Anharmonic zero-point energy of the fluorosilyl radical

In dimensionless normal coordinates q ∈ ℝ⁶, without rotational and Coriolis terms, model the fluorosilyl radical (SMILES F[SiH2]) by H = Σωᵢ(pᵢ² + qᵢ²)/2 + V₃ + V₄ + 2Σqᵢ⁶, with pᵢ = −i∂ᵢ. In cm⁻¹, ω₁ = 2203 (Si–H stretch), ω₂ = 2159 (Si–H stretch), ω₃ = 928 (bend), ω₄ = 862 (Si–F stretch), ω₅ = 792 (bend) and ω₆ = 703 (bend), and

V₃ = −435q₁²q₂ − 119q₁q₃q₆ − 65q₁q₄q₆ + 202q₁q₅q₆ − 150q₂³ + 77q₂q₃² − 92q₂q₄q₅ + 105q₂q₅² + 123q₂q₆² − 35q₃q₄² − 42q₄³ − 34q₅q₆²,
V₄ = 13(q₁⁴ + q₂⁴) + 76q₁²q₂² − 39q₁²q₃² − 5.5q₁²q₄² − 37(q₁²q₅² + q₂²q₅²) − 40q₁²q₆² + 79q₁q₂q₃q₆ − 131q₁q₂q₅q₆ − 34q₂²q₃² − 4.7q₂²q₄² − 41q₂²q₆² + 2.5q₃⁴ + 2.4q₃²q₅² + 6.1q₃²q₆² + 2.9q₄⁴ + 3.3q₄²q₅² + 1.5q₄²q₆² + 3.5q₅⁴ + 20q₅²q₆² + 5.3q₆⁴.

These are the leading terms, rounded, of a fit to B3LYP/def2-TZVPP gradients, and the sextic wall is added by hand. Bound the lowest eigenvalue E. All claims are about this model, not about experiment.

Bounds, including any figure marked "at least", are rounded outwards (lower ones down, upper ones up), and the threshold for t is rounded up. Widths and percentages come from the printed numbers.

The wall is needed. Without it, the potential along q = t(0, 1, 1, 0, 0, 0) is 1543.5t² − 73t³ − 18.5t⁴, negative beyond t = 7.38, so a wave packet moved out there has arbitrarily low energy.

The harmonic ground state has energy 3823.5, plus ¾(26 + 2.5 + 2.9 + 3.5 + 5.3) + ¼(76 − 39 − 5.5 − 74 − 40 − 34 − 4.7 − 41 + 2.4 + 6.1 + 3.3 + 1.5 + 20) = −2.075 from V₄ and 22.5 from the wall. So E ≤ 3843.925. At second order, V₃'s mean slopes lower this by 290²/4318 + 17.5²/1856 + 63²/1724 + 17²/1584 = 22.13, and its three-quantum states by 14.99 (7.21 from q₁²q₂). The result, 3806.81, is no bound.

For polynomials Wᵢ(q), ‖(∂ᵢ + Wᵢ)ψ‖² ≥ 0 says that pᵢ² ≥ ∂ᵢWᵢ − Wᵢ². So E ≥ L if the potential plus Σωᵢ(∂ᵢWᵢ − Wᵢ²)/2 − L is a sum of squares. A semidefinite program finds W and Gram matrices of sizes 50 and 34, which are then made exact and checked. The slack is the distance from L to the best upper bound, 3807.80, relative to the 36.1 by which the harmonic state lies above that.

terms in Wᵢ | coefficients | L | slack | time
linear | 24 | 1610.2 | 6090% | 1.1 s
linear, and qᵢ², qᵢ³ | 34 | 2031.7 | 4920% | 1.2 s
any quadratic (without qᵢ³) | 92 | 2533.9 | 3530% | 1.2 s
cubic in qᵢ and one other mode | 132 | 3642.7 | 457% | 1.3 s
any cubic | 268 | 3794.1 | 38% | 3.3 s

Ritz's method gives E ≤ 3822.01 with up to 2 quanta (28 states), 3808.00 with up to 4 quanta (210 states), 3807.83 with up to 6 quanta (924 states) and 3807.80 with up to 10 quanta (8008 states).

The last certificate's largest terms are

W₁ ≈ 0.995q₁ − 0.132q₁q₂ + 0.043q₅q₆ − 0.026q₃q₆
W₂ ≈ 0.991q₂ − 0.1 − 0.068q₂² − 0.062q₁²
W₃ ≈ 1.001q₃ + 0.044q₂q₃ − 0.027q₁q₆ − 0.024q₁²q₃
W₄ ≈ 1.007q₄ − 0.048 − 0.047q₄² − 0.032q₂q₅
W₅ ≈ 0.995q₅ + 0.067q₂q₅ + 0.065q₁q₆ − 0.035q₁q₂q₆
W₆ ≈ 0.991q₆ + 0.095q₂q₆ + 0.076q₁q₅ − 0.051q₁q₃

To first order, −435q₁²q₂ calls for 2·(−435)/6565 = −0.13 as the coefficient of q₁q₂ in W₁; the optimum has −0.13. The dual program is a relaxation: it minimizes the energy over moments of q that obey just these inequalities. The next table gives the fall in L when one Wᵢ alone is kept linear, and uncertified moments for linear W / cubic W / the best Ritz state.

mode | loss | ⟨q⟩ | ⟨q²⟩ | ⟨q⁴⟩
1 (2203) | 380 | 0 | 1.851 / 0.520 / 0.513 | 23.50 / 0.78 / 0.79
2 (2159) | 360 | −0.405 / 0.136 / 0.132 | 1.805 / 0.539 / 0.530 | 22.43 / 0.84 / 0.85
3 (928) | 20 | −0.201 / 0.019 / 0.019 | 2.343 / 0.507 / 0.499 | 29.94 / 0.79 / 0.74
4 (862) | 22 | −0.080 / 0.071 / 0.068 | 0.920 / 0.504 / 0.497 | 5.22 / 0.76 / 0.74
5 (792) | 19 | 0.237 / 0.022 / 0.021 | 2.657 / 0.501 / 0.494 | 39.19 / 0.78 / 0.72
6 (703) | 40 | 0 | 2.761 / 0.499 / 0.491 | 52.01 / 0.78 / 0.71

Of the first row's slack, the second row (one-mode terms) removes 19%, and the fourth (those and pairs of modes) 92%. For this model of the fluorosilyl radical, 3794.1 ≤ E ≤ 3807.80, a width of 0.36% of E. The harmonic value 3823.5 is too high by at least 15, and the second-order one is not excluded. With the wall raised from 2, the same methods give [3823, 3850] (width 27) at 6 and [3907, 3965] (width 58) at 20.

Gaps and ratios use the printed bounds unless stated. Intermediate decimals and uncertified values are each rounded from full precision, but the second-order result uses the printed terms. The final lower bound is the row 'any cubic', and needs its whole certificate, not just the terms printed.